A donor in a parabolic dot

The confinement has ω_x = 0.25, ω_y = 0.25 and ω_z = 0.5. In effective atomic units and without spin, H = ½p² + 0.03125x² + 0.03125y² + 0.125z² − 1/r. Enclose E, the lowest level with L_z = m = 2 and even parity under z → −z, in the 3D continuum.

Bounds, including intermediate ones, are rounded outwards (lower ones down, upper ones up). Gaps and percentages come from the printed numbers.

Expanded, H = H₀ − 1/r with H₀ = ½p² + 0.03125ρ² + 0.125z², where ρ² = x² + y². Its transverse frequency is 0.25. Its spectrum in the sector starts at E₀ = 3·0.25 + 0.5·0.5 = 1.

Dropping the harmonic terms leaves the Coulomb level n = 3, so E ≥ −1/18. The tangent 0.03125ρ² ≥ 0.4399 − 1.54875/ρ² turns |m| = 2 into 0.95 and n into 1.95, so dropping the well in z, E ≥ 0.3084. Giving 0.15p² to the attraction puts its level n = 3 at −(1/18)/0.3. Then H₀ − 0.15p² starts at 1·√0.7 ≥ 0.8366. Together, E ≥ 0.6514. From above, the trial function r² e^(−λr) with nℓ = 3d has ⟨H⟩ = 0.5λ² − (1/3)λ + 0.625/λ², and λ = 1.2 gives E ≤ 0.7541.

To prove E ≥ ε, show that H − ε has no negative eigenvalue. For a share t of the kinetic energy, write H − ε = [t(p² + λ²)/2 − 1/r] + W. The bracket is diagonal in the Sturmians, which are Coulomb functions with the common exponent λ and ⟨1/r⟩ = 1. Its entries are tλn − 1, with n = radial nodes + ℓ + 1, so only the first few are negative. If W ≥ 0, then W ≥ WP(PWP)⁻¹PW for any projector P (Aronszajn), and with P on a few Sturmians that leaves a finite matrix. For one function φ, with w = ⟨s, Wφ⟩ on each Sturmian s, the determinant changes sign, so that one negative eigenvalue is lifted, if ⟨φ, Wφ⟩ + Σw²/(tλn − 1) < 0. Sturmians left out of a table have w = 0.

Take t = 0.2421, λ = 1.3 and ε = 0.6656. Then H₀ − 0.12105p² starts at 1·√0.7579 ≥ 0.87057. That is at least ε + tλ²/2 = 0.8701745, so W ≥ 0. For the single Sturmian φ with nℓ = 3d,
  Wφ = [2.95581/r − 1.5106 + 0.03125ρ² + 0.125z²]φ.
The table has each operator's element between s and φ at λ = 1. By scaling, w is their sum with the weights −1.5106/1.3 = −1.162, 0.03125/1.3³ ≈ 0.014224 and 0.125/1.3³ ≈ 0.056896, plus 2.95581 for s = φ.
s (nℓ) | overlap | ρ² | z² | w | tλn − 1 | w²/(tλn − 1)
3d | 3 | 36 | 6 | 0.32325 | −0.05581 | −1.8723
4d | −√6/2 | −18√6 | −3√6 | 0.37791 | 0.25892 | 0.55158
5d | 0 | 36√21/7 | 6√21/7 | 0.55871 | 0.57365 | 0.54416
5g | 0 | −30√7/7 | 30√7/7 | 0.48385 | 0.57365 | 0.40811
6d | 0 | −9√14/7 | −3√14/14 | −0.11405 | 0.88838 | 0.014642
6g | 0 | 3√70/7 | −3√70/7 | −0.15301 | 0.88838 | 0.026354
The last column and ⟨φ, Wφ⟩ = 0.32325 add up to −0.0042 < 0. That lifts the bracket's only negative entry, so E ≥ 0.6656.

Now P takes all Sturmians with n ≤ N. The upper bound is Rayleigh–Ritz's in the same shells, with its own λ, and both are checked in interval arithmetic.
N | functions | λ | t | lower | upper | gap/binding | seconds, given λ
3 | 1 | 1.3 | 0.2421 | 0.6657 | 0.755 | 0.27 | 0.02
4 | 2 | 1.2 | 0.265 | 0.6665 | 0.713 | 0.14 | 0.02
5 | 4 | 1.4 | 0.2195 | 0.6683 | 0.679 | 0.032 | 0.02
7 | 9 | 1.4 | 0.2193 | 0.66865 | 0.6702 | 0.0047 | 0.03
9 | 16 | 2 | 0.1315 | 0.668715 | 0.668888 | 5.2e-4 | 0.03
12 | 30 | 2 | 0.1315 | 0.668791 | 0.6688061 | 4.6e-5 | 0.05
16 | 56 | 2.5 | 0.091 | 0.668804629 | 0.668804685 | 1.7e-7 | 0.03
The binding energy obeys 0.331195315 ≤ E₀ − E ≤ 0.331195371, and relative gaps use its lower end. The earlier lower bounds fall short of the best upper one by 219% (free atom), 109% (tangent), 5.3% (shared kinetic energy) and 0.97% (one-function projection).

Keeping only the lowest angular momenta, at N = 12 and the same λ, with t searched afresh:
max ℓ | its weight in ψ at N = 16 (uncertified) | lower | upper
2 | 0.9679 | 0.6672 | 0.701
4 | 0.0309 | 0.66867 | 0.6708
6 | 0.0011 | 0.668734 | 0.66891
8 | 3.9e-5 | 0.668779 | 0.6688103

The best Ritz function's moments (uncertified), with the first trial's in brackets, are ⟨1/r⟩ ≈ 0.351 (0.400), ⟨ρ²⟩ ≈ 9.78 (8.33) and ⟨z²⟩ ≈ 0.931 (1.39).

Other levels, bounded the same way:
sector | level | lower | upper | level − E ≥ | ≤
m = 0, even in z | 1 | −0.36491 | −0.36486 | −1.03372 | −1.03366
m = 0, odd in z | 1 | 0.49702 | 0.49704 | −0.17179 | −0.17176
m = 1, even in z | 1 | 0.30592 | 0.30593 | −0.36289 | −0.36287

The sector's lowest level of H + gρ² is concave in g, and its slope is the mean ⟨ρ²⟩. So the chords between lower bounds at ±g and E ≤ 0.668804685 enclose that mean.
g | lower at g | lower at −g | mean ≥ | ≤
0.009 | 0.751983019 | 0.574377440 | 9.2 | 10.5
0.0009 | 0.677555074 | 0.659944258 | 9.72 | 9.85
0.00009 | 0.669684548 | 0.667923611 | 9.776 | 9.790